The terms of spin 1 of h¹⁰ with Coulomb repulsion on a sphere: a test of Hund's first rule by pair counting

Ten electrons occupy the 22 states of one l = 5 shell, without spin–orbit coupling. With n_λ the number of pairs of orbital angular momentum λ,
H = 100 n₀ + 24 n₁ + 26 n₂ + n₃ + 4 n₄ − 11 n₅ − 5 n₆ − 16 n₇ − 5 n₈ − 14 n₉ + 21 n₁₀,
scaled and rounded from Coulomb repulsion on a sphere's surface, less its monopole part. Bound E, the lowest of the 4,868 terms of spin 1, and compare it with the term that Hund's rules pick.

Bounds are rounded outwards (lower ones down, upper ones up), the certificate's collected terms down, and the distance to Hund's term up. Gaps and percentages come from the printed numbers.

Hund's term ¹¹H occurs once and contains the determinant with m = 5, 4, 3, 2, 1, 0, −1, −2, −3, −4 up. That has n₁ = 27/11, n₃ = 63/11, n₅ = 9, n₇ = 135/11 and n₉ = 171/11, so E(¹¹H) ≈ −448.36. Likewise m = 5, 4, 3, 2, 1, 0 up and m = 5, 4, 3, 2 down is a ³(L = 29) state with n₁ = 3/11, n₂ ≈ 0.163, n₃ ≈ 1.45, n₄ ≈ 0.797, n₅ = 164/39, n₆ ≈ 1.98, n₇ ≈ 8.84, n₈ ≈ 3.87, n₉ ≈ 16.23 and n₁₀ ≈ 7.20, so, from the unrounded numbers, E ≤ −277.5.

Minimizing ⟨H⟩ over mean n_λ ≥ 0, under conditions that every state obeys, bounds E from below. Of the 45 pairs, spin 1 makes Y = n₁ + n₃ + n₅ + n₇ + n₉ = S(S + 1)/2 + 3·10·8/8 = 31 triplets. So E ≥ −566.0, at n₆ = 14 and n₇ = 31. The squares of the charge and spin multipoles of rank k ≤ 10 can't be negative: G_k = 10 + 2 Σ R_k n_λ ≥ 0 and G′_k = 30 + 2 (Σ_(λ odd) − 3 Σ_(λ even)) R_k n_λ ≥ 0, with the 6j symbol R_k = 11(−1)^λ{5 5 λ; 5 5 k}. With v particles unpaired (the seniority), the quasi-spin Casimir gives n₀ = (10 − v)(14 − v)/44. The levels divide into 5 with v = 2, 90 with v = 4, 629 with v = 6, 1,888 with v = 8 and 2,256 with v = 10, so n₀ ≤ 24/11.

Each step imposes the violated condition that raises the bound most. Only the closest runners-up are named, and bounds come from the unrounded minima.
1. G₂ = 10 + (390 n₀ + 351 n₁ + 277 n₂ + 176 n₃ + 60 n₄ − 55 n₅ − 149 n₆ − 198 n₇ − 174 n₈ − 45 n₉ + 225 n₁₀)/195 is −32.2 there. Imposing G₂ ≥ 0 gives E ≥ −438.1, at n₄ ≈ 7.33, n₆ ≈ 6.67 and n₉ = 31. In its place, G′₇ (which was −23) would give −549.8, G₆ (which was −15) would give −555.8 and G₇ (which was −2.1) would give −559.5.
2. G₄ = 10 + (234 n₀ + 156 n₁ + 36 n₂ − 69 n₃ − 107 n₄ − 60 n₅ + 36 n₆ + 96 n₇ + 36 n₈ − 108 n₉ + 36 n₁₀)/117 is −23.3 there. Imposing G₄ ≥ 0 gives E ≥ −349.2, at n₃ ≈ 11.13, n₆ = 14, n₇ ≈ 6.08 and n₉ ≈ 13.79. In its place, G₃ (which was −9.2) would give −420.9, G′₃ (which was −27) would give −430.6 and G₅ (which was −9.2) would give −432.5.
3. G₆ = 10 + (13260 n₀ + 3978 n₁ − 5066 n₂ − 5032 n₃ + 2040 n₄ + 5015 n₅ − 1271 n₆ − 4878 n₇ + 4614 n₈ − 1665 n₉ + 225 n₁₀)/6630 is −9.07 there. Imposing G₆ ≥ 0 gives E ≥ −334.6, at n₃ ≈ 10.33, n₅ ≈ 7.79, n₆ = 14, n₇ ≈ 4.40 and n₉ ≈ 8.49. In its place, G′₃ (which was −15) would give −343.9.
4. G′₇ = 30 + (19890 n₀ − 442 n₁ − 10098 n₂ + 408 n₃ + 8160 n₄ + 255 n₅ − 7317 n₆ − 2397 n₇ − 3267 n₈ − 255 n₉ − 75 n₁₀)/3315 is −2.87 there. Imposing G′₇ ≥ 0 gives E ≥ −334.1, at n₃ ≈ 10.80, n₅ ≈ 5.82, n₆ ≈ 11.29, n₇ ≈ 4.77, n₈ ≈ 2.71 and n₉ ≈ 9.61. In its place, G₁ (which was −15) would give −334.4.
5. G₁ = 10 − (30 n₀ + 29 n₁ + 27 n₂ + 24 n₃ + 20 n₄ + 15 n₅ + 9 n₆ + 2 n₇ − 6 n₈ − 15 n₉ − 25 n₁₀)/15 is −9.8 there. Imposing G₁ ≥ 0 gives E ≥ −333.9, at n₁ ≈ 1.1796, n₃ ≈ 8.3715, n₅ ≈ 2.8621, n₆ ≈ 10.6568, n₇ ≈ 4.4054, n₈ ≈ 3.3432 and n₉ ≈ 14.1813. In its place, G₉ (which was −0.83) would give −334.1.
6. G′₃ = 30 + (2730 n₀ − 728 n₁ + 1232 n₂ − 43 n₃ − 805 n₄ + 420 n₅ − 1036 n₆ + 56 n₇ + 924 n₈ − 420 n₉ − 900 n₁₀)/455 is −0.0602 there. Imposing G′₃ ≥ 0 gives E ≥ −333.9, at n₁ ≈ 1.18, n₃ ≈ 8.38, n₅ ≈ 2.86, n₆ ≈ 10.64, n₇ ≈ 4.41, n₈ ≈ 3.36 and n₉ ≈ 14.18.
Now all 21 hold. For a certificate, subtract the conditions with rounded multipliers, collect terms, and give all 45 pairs the lowest coefficient:
H ≥ H − 12.577 G₂ − 4.9741 G₄ − 1.6235 G₆ − 0.043197 G₁ − 0.029751 G′₃ + 9.5987 (Y − 31)
≥ −490.631 + 61.558 n₀ + 3.484 n₁ + 7.841 n₂ + 3.484 n₃ + 4.289 n₄ + 3.484 n₅ + 3.484 n₆ + 3.484 n₇ + 3.484 n₈ + 3.484 n₉ + 4.889 n₁₀
≥ −490.631 + 45·3.484 ≥ −333.9.

The best S = 1 vector in 7,804 determinants, with n_λ ≈ 0, 0.27, 0.16, 1.45, 0.80, 4.21, 1.98, 8.84, 3.87, 16.23, 7.20, gives E ≤ −277.5. Its excess of 56.4 over −333.9 comes from the certificate's terms (multiplier times value in the unrounded state), led by 12.577·1.72 for G₂ (38%), 4.9741·2.95 for G₄ (26%), 1.405·7.20 for n₁₀ (18%), 1.6235·4.34 for G₆ (12%) and 0.043197·29.0 for G₁ (2%). The linear program (4 ms) leaves a gap of 33% of 170.9, that vector's distance to ¹¹H. For O cubic in the fermion operators, O†O + OO† ≥ 0 has no three-body part. These T1 and T2 conditions (0.2 s) raise the bound to −298.4 (gap 12%).
So 149.9 ≤ E − E(¹¹H) ≤ 170.9, with the lower bound from the run with T1 and T2, whose own certificate isn't printed. The terms of spin 1 obey Hund's first rule, as is proved from step 1 on.

Lower and upper bounds on the lowest term of each spin, measured from ¹¹H:
S | how many | linear program | + T1, T2 | at most
5 | 1 | −19.2 | −14.4 | 0.0
4 | 42 | 28.3 | 42.1 | 57.0
3 | 496 | 66.6 | 89.8 | 105.8
2 | 2,397 | 95.2 | 125.8 | 145.8
1 | 4,868 | 114.4 | 149.9 | 170.9
0 | 2,958 | 124.2 | 166.2 | 183.0
¹¹H is the only term with S = 5, so that row is exactly 0.
The ground state has S = 5, and a change of spin costs at least 42.1.